Bound states of a network with three attractive vertices and four leads

The wires are AB, AC, AD, DE, DH, EF, EH, FG of length 1. Half-infinite leads start at A, B and D (two of them). A continuous ψ has the energy ∫ψ′² + Σαψ(vertex)², with α = −2 at B, F and H; α = 0 at C, D, E and G; α = 2 at A. Count the levels λ = −κ² below the continuum, and bound them.

Bounds on λ and κ are rounded outwards (lower ones down, upper ones up), and for the supersolution κ coth κℓ is rounded down and κ/sinh κℓ up. Percentages and factors come from the printed bounds, and are rounded up.

For given vertex values, named after the vertices, the least energy is approached with ψ linear on the wires and nearly constant on the leads:

5A² − B² + C² + 3D² + 3E² + G² − 2AB − 2AC − 2AD − 2DE − 2DH − 2EF − 2EH − 2FG
= −(B + A)² + (C − A)² + 5(A − D/5)² + (G − F)² − (F + E)² + (14/5)(D − 5E/14 − 5H/14)² + (51/14)(E − 19H/51)² − (44/51)H².

With three negative squares, there are exactly three negative levels.

Cutting every wire at its midpoint lowers all levels, and forcing ψ = 0 at a vertex's neighbours raises the lowest. Either way, each attractive vertex is left at the centre of a star, whose κ solves one equation.

vertex | cut star | pinned star
B | κ[1 + tanh(κ/2)] = 2, κ ≤ 1.279 | κ[1 + coth(κ)] = 2, κ ≥ 0.796
F, H | κ[2 tanh(κ/2)] = 2, κ ≤ 1.544 | unbound: Σ1/ℓ = 2 ≥ 2

So −2.39 ≤ λ₁ ≤ −0.633.

For given vertex values, the least energy plus κ²∫ψ² is a quadratic form. Its matrix Q has the diagonal α + κ×(leads) + Σκ coth κℓ and the off-diagonals −κ/sinh κℓ. At κ = 1.11, (κ coth κℓ, κ/sinh κℓ) is (1.380, 0.821) for ℓ = 1. Rounded down and applied to (2, 4, 2, 6, 16, 50, 30, 24), Q gives

A: 7.250×2 − 0.821×(4 + 2 + 6) = 4.648
B: 0.490×4 − 0.821×2 = 0.318
C: 1.380×2 − 0.821×2 = 1.118
D: 6.360×6 − 0.821×(2 + 16 + 24) = 3.678
E: 4.140×16 − 0.821×(6 + 50 + 24) = 0.56
F: 0.760×50 − 0.821×(16 + 30) = 0.234
G: 1.380×30 − 0.821×50 = 0.35
H: 0.760×24 − 0.821×(6 + 16) = 0.178

Such a positive vector with no negative row (a supersolution) makes Q positive semidefinite, so λ₁ ≥ −1.2321. In general Q has one negative pivot for each level below −κ². Take the pivots from A to H.

At κ = 1.101 they are 7.23, 0.382, 1.26, 6.20, 4.01, 0.581, 0.208, 0.0065, and at 1.1 the negative one is H's −0.0062, so −1.2123 ≤ λ₁ ≤ −1.2100.
At κ = 0.886 they are 6.63, 0.018, 0.378, 2.65, 3.45, 0.274, −1.58, 0.064, and at 0.885 the negative ones are G's −1.7 and H's −0.19, so −0.7850 ≤ λ₂ ≤ −0.7832.
At κ = 0.754 they are 6.30, −0.195, 1.14, 5.01, 3.38, 0.120, −5.74, 0.0015, and at 0.753 the negative ones are B's −0.20, G's −5.8 and H's −0.00025, so −0.5686 ≤ λ₃ ≤ −0.5670.

Against those upper bounds, κ² of the deepest cut stars overstates the binding energies by at most 98%, a factor of 3.1 and a factor of 2.9, and the supersolution, with κ set just above the numerical ground state's, overstates the first by at most 1.9%.

With R the inverse of the zero-energy form's matrix, changing one α by −1/Rᵥᵥ makes that form singular, and a level passes through zero.

vertex | α | Rᵥᵥ | the count becomes
A | 2 | 9/44 | 4 for α < −26/9 ≈ −2.89
B | −2 | −35/44 | 2 for α ≥ −26/35 ≈ −0.743
C | 0 | 53/44 | 4 for α < −44/53 ≈ −0.830
D | 0 | 5/44 | 4 for α < −44/5
E | 0 | 5/44 | 4 for α < −44/5
F | −2 | −39/44 | 2 for α ≥ −34/39 ≈ −0.872
G | 0 | 5/44 | 4 for α < −44/5
H | −2 | −51/44 | 2 for α ≥ −58/51 ≈ −1.14